A static Holstein distortion of the spinless t–V model on a chain with four-rings and six sites per cell at n = 1/2

Spinless fermions move on an infinite one-dimensional lattice with sites A, B, C, D, E and F in each cell. Each cell's bonds, with the far end's cell offset in brackets, are of four types:
  α: A–C, D–F
  β: A–E, B–D, D–B(1), E–A(1)
  γ: B–C, E–F
  δ: B–E, E–B(1)
Coordination numbers are 3 for A and D, 5 for B and E, and 2 for C and F.

  H = Σ_bonds [−t T_ij + V q_i q_j],

with T_ij = c†_i c_j + h.c. and q_i = n_i − ½. Here t = 1 and V = 4. There are n = 1/2 fermions per site, or 3 per cell, and e is the ground-state energy per site. A static distortion adds u n_i to H on B, and subtracts it on E, at an elastic cost Ku² per site, with |u| ≤ 4. For which K does the minimum of Φ = e(u) + Ku² provably lie at u ≠ 0, and where?

Bounds on e, Φ and |u| are rounded outwards (lower ones down, upper ones up), and the limits on K down. Gaps come from the printed numbers.

Lower bounds come from Anderson's argument. In a symmetry-averaged state equivalent terms have equal means, so one cell of H − μ Σ q_i has the same mean as any cluster operator h with the same total coefficient for each type of term. That mean is at least the lowest level of h over all particle numbers. The equivalent sites are A ~ D, B ~ E and C ~ F. At u ≠ 0 only the symmetries that keep the distortion count, so some types split. The coefficients are optimized on the sites A0 B0 C0 D0 E0 F0, and then on A0 B0 C0 D0 E0 F0 A1 B1 C1 D1 E1 F1 B2, in 4 s a point. Sites are named by position, so B1 is site B of cell 1. Upper bounds are from matrix-product states of bond dimension up to 53. The gap between the two is given relative to the energy 1.8241 that the undistorted trial state gains over uncorrelated sites, filled at random. At u = 0 these have energy 0.

At u = 0, with sites numbered from 1 as listed, the coefficients on six sites round to
  h = −2(T_13 + T_46)/2 − 4(T_15 + T_24)/2 − 2(T_23 + T_56)/2 − 2 T_25 + 8(q_1 q_3 + q_4 q_6)/2 + 16(q_1 q_5 + q_2 q_4)/2 + 8(q_2 q_3 + q_5 q_6)/2 + 8 q_2 q_5.
With 0, 1, 2, … fermions the lowest levels are about 10.00, −2.78, −8.98, −11.817, −8.98, −2.78, 10.00. The proved minimum gives e ≥ −11.8169/6 ≥ −1.9695.

At u = 2, the coefficients on six sites, at μ = 0, round to
  h = −T_13 − 2 T_15 − T_23 − 2 T_24 − 2 T_25 − T_46 − T_56 + 4 q_1 q_3 + 8 q_1 q_5 + 4 q_2 q_3 + 8 q_2 q_4 + 8 q_2 q_5 + 4 q_4 q_6 + 4 q_5 q_6 + 2 q_2 − 2 q_5.
The levels are about 10.00, −3.52, −9.84, −13.440, −9.84, −3.52, 10.00. The proved minimum gives e ≥ −13.4405/6 ≥ −2.2401.

The table's other lower bounds, including all those on 13 sites, come from separate certificates that are not shown. Unless stated otherwise, what follows uses the better lower bound in each row.
u | lower bound, 6 sites | lower bound, 13 sites | upper bound | gap
0 | −1.9695 | −1.8257 | −1.8241 | 0.088%
0.25 | −1.9897 | −1.8643 | – | –
0.5 | −2.0226 | −1.9037 | −1.9029 | 0.044%
1 | −2.0933 | −1.9828 | −1.9821 | 0.038%
1.5 | −2.1661 | −2.0623 | −2.0617 | 0.033%
2 | −2.2401 | −2.1421 | −2.1415 | 0.033%
2.5 | −2.3151 | −2.2221 | −2.2216 | 0.027%
3 | −2.3908 | −2.3024 | −2.3020 | 0.022%
4 | −2.5440 | −2.4636 | – | –

The lattice distorts if some trial state has Φ below the lower bound at u = 0:
  u = 0.5: (−1.8257 + 1.9029)/0.5² proves it for K < 0.308
  u = 1: (−1.8257 + 1.9821)/1² proves it for K < 0.156
  u = 1.5: (−1.8257 + 2.0617)/1.5² proves it for K < 0.104
  u = 2: (−1.8257 + 2.1415)/2² proves it for K < 0.078
  u = 2.5: (−1.8257 + 2.2216)/2.5² proves it for K < 0.063
  u = 3: (−1.8257 + 2.3020)/3² proves it for K < 0.052
So u ≠ 0 for every K < 0.308. The bound from six sites would reach K < 0.043. If the trial energy at u = 0 were exact, the limit would be 0.315.

A symmetry reverses u, and e is concave in u since H is linear in it. So between grid points e lies above the chords of the lower bounds. At K = 0.25 the best trial state has Φ ≤ −1.9029 + 0.25 × 0.5² ≤ −1.8404.
range of u | slope of the chord | Φ is at least | verdict
0 to 0.25 | −0.1544 | −1.8487 | possible
0.25 to 0.5 | −0.1576 | −1.8498 | possible
0.5 to 1 | −0.1582 | −1.8412 | possible
1 to 1.5 | −0.159 | −1.7328 | excluded
1.5 to 2 | −0.1596 | −1.4998 | excluded
2 to 2.5 | −0.16 | −1.1421 | excluded
2.5 to 3 | −0.1606 | −0.6596 | excluded
3 to 4 | −0.1612 | −0.0524 | excluded
Solving for the crossings, and rounding outwards, leaves 0.11 ≤ |u| ≤ 0.51.

At K = 0.17, u = 0.5 gives Φ ≤ −1.8604, which leaves 0.38 ≤ |u| ≤ 0.55. At K = 0.5, u = 0 gives Φ ≤ −1.8241, which leaves |u| ≤ 0.33. At K = 2, u = 0 gives Φ ≤ −1.8241, which leaves |u| ≤ 0.09.